The saturation field of the Hubbard model on the honeycomb lattice

Spin-½ electrons move on an infinite two-dimensional lattice with sites A and B in each cell. Each cell's bonds, with the far end's cell offset in brackets, are A–B, B–A(1,0), B–A(0,1). Each site has three bonds.

  H = −Σ_bonds t T_ij + Σ_sites (U/2) q_i²,

with T_ij = Σ_σ (c†_iσ c_jσ + h.c.) and q_i = n_i − 1. Here t = 1 and U = 16. There is n = 1 electron per site. A field adds −ω times the total Sᶻ. What is the least ω = ω_c at which the state with all spins up is a ground state?

Bounds are rounded outwards (lower ones down, upper ones up), and Lanczos's values of Δ up; a tiny safety margin can shift even round values. Percentages come from the printed bounds.

A lower bound on ω_c. The polarized state cannot hop, and is an eigenstate of H with energy 0 per site. If one flipped spin changes H by Δ, a dilute gas of them wins for ω < −Δ. Apply S⁻_A − S⁻_B, summed over the cells R with phase exp(ik·R) at k = (0, 0). Lanczos's recursion from this state has the diagonal elements 0, 16, 16, 16, 16 and squared couplings 12, 8, 12, 20/3. Two vectors give Δ = 8 − √(64 + 12) ≤ −0.7177, and further ones −0.7380, −0.7389 and −0.7389.
A larger basis has every configuration, up to translation, that H reaches in a few steps from a flip within one site. With 128 of them, the lowest Δ is about −0.739 at k = (0, 0), −0.647 at (0, π/2), −0.496 at (0, π), −0.618 at (π/3, −π/3), −0.373 at (2π/3, −2π/3), −0.585 at (2π/3, 2π/3) and −0.496 at (π, π/2). At k = (0, 0) the proved bounds are:
steps | configurations | ω_c is at least
1 | 8 | 0.7177
2 | 20 | 0.7380
3 | 38 | 0.7389
Going on to 470 configurations adds nothing at this precision.
The flip can also fall apart. A hole at k = (0, 0) changes H by at most 5.0000, and a distant down electron at k = (0, 0) by at most 5.0000, which together prove nothing.

An upper bound. Spread the terms of one cell of H − ωSᶻ over equivalent places in a cluster operator h. The whole is then a positive sum of symmetric copies of h, so if all spins up is lowest in each, it is an exact ground state. The table has the least ω for which this was proved, with each type of term's total shared equally and with the shares optimized. All sites are equivalent. Sites are named by position, so B10 is site B of cell (1,0).
row | sites | bonds | equal weights | optimized | excess over 0.7389 | seconds
(a) | A00 B00 | 1 | 2.001 | 2.001 | 171% | <0.1
(b) | A00 B00 A01 | 2 | 1.767 | 1.263 | 71% | <0.1
(c) | A00 B00 A01 A10 | 3 | 1.884 | 0.929 | 26% | 0.1
(d) | A01 B01 A10 B10 A11 | 4 | 1.513 | 1.096 | 48% | 0.3
(e) | A00 B00 A01 B01 A10 | 4 | 1.742 | 0.888 | 20% | 0.3
(f) | B00 A01 B01 A10 B10 A11 | 6 | 1.090 | 1.090 | 48% | 0.5
(g) | A01 B01 A02 B10 A11 B11 | 5 | 1.764 | 0.827 | 12% | 0.6
(h) | A00 B00 A01 B01 A10 B10 A11 | 7 | 1.203 | 0.862 | 17% | 3
(i) | A01 B01 A02 B02 B10 A11 B11 | 6 | 1.698 | 0.814 | 10% | 3

Row (a), with sites numbered from 1 as listed, has bonds 12. At ω = 2.01, take
  h = −3 T_12 + 16(q_1² + q_2²)/2 − 4.02(Sᶻ_1 + Sᶻ_2)/2.
All spins up has −2.01. With Sᶻ lower by ½, 1, 3/2, … the lowest levels exceed that by about 6.01, 0.01, 8.02, 4.02. So ω_c ≤ 2.01. The table's 2.001 has a separate certificate, not shown, with less rounded coefficients.

Row (b) has bonds 12 23. At ω = 1.27, take
  h = −3(T_12 + T_23)/2 + 2.369(q_1² + q_3²)/2 + 13.631 q_2² − 1.273(Sᶻ_1 + Sᶻ_3)/2 − 1.267 Sᶻ_2.
All spins up has −1.27. The levels exceed that by about 1.16, 0.005, 1.21, 0.49, 3.05, 2.54. So ω_c ≤ 1.27. The table's 1.263 has a separate certificate.

Row (e) has bonds 12 23 25 34. At ω = 0.89, take
  h = −1.73(T_12 + T_25)/2 − 1.084 T_23 − 0.186 T_34 + 1.134(q_1² + q_5²)/2 + 12.58 q_2² + 2.301 q_3² − 0.015 q_4² − 0.504(Sᶻ_1 + Sᶻ_5)/2 − 0.83 Sᶻ_2 − 0.386 Sᶻ_3 − 0.06 Sᶻ_4.
All spins up has −0.89. The levels exceed that by about 0.0005, 0.0008, 0.01, 0.04, 0.19, 0.22, 0.43, 0.49, 1.72, 1.78. So ω_c ≤ 0.89. The table's 0.888 has a separate certificate.

Row (g) has bonds 12 23 25 45 56. At ω = 0.83, take
  h = −1.928(T_12 + T_23 + T_45 + T_56)/4 − 1.072 T_25 + 1.118(q_1² + q_3² + q_4² + q_6²)/4 + 14.882(q_2² + q_5²)/2 − 0.525(Sᶻ_1 + Sᶻ_3 + Sᶻ_4 + Sᶻ_6)/4 − 1.135(Sᶻ_2 + Sᶻ_5)/2.
All spins up has −0.83. The levels exceed that by about 0.27, 0.001, 0.28, 0.05, 0.34, 0.14, 0.42, 0.23, 0.82, 0.66, 1.80, 1.66. So ω_c ≤ 0.83. The table's 0.827 has a separate certificate.

Row (i) is best, and equal weights reach only 1.09. Result: 0.7389 ≤ ω_c ≤ 0.814. So no larger complex can lie more than 0.0751 per flip below the best of the trial states. The upper bound comes from row (i), by a separate certificate that is not shown.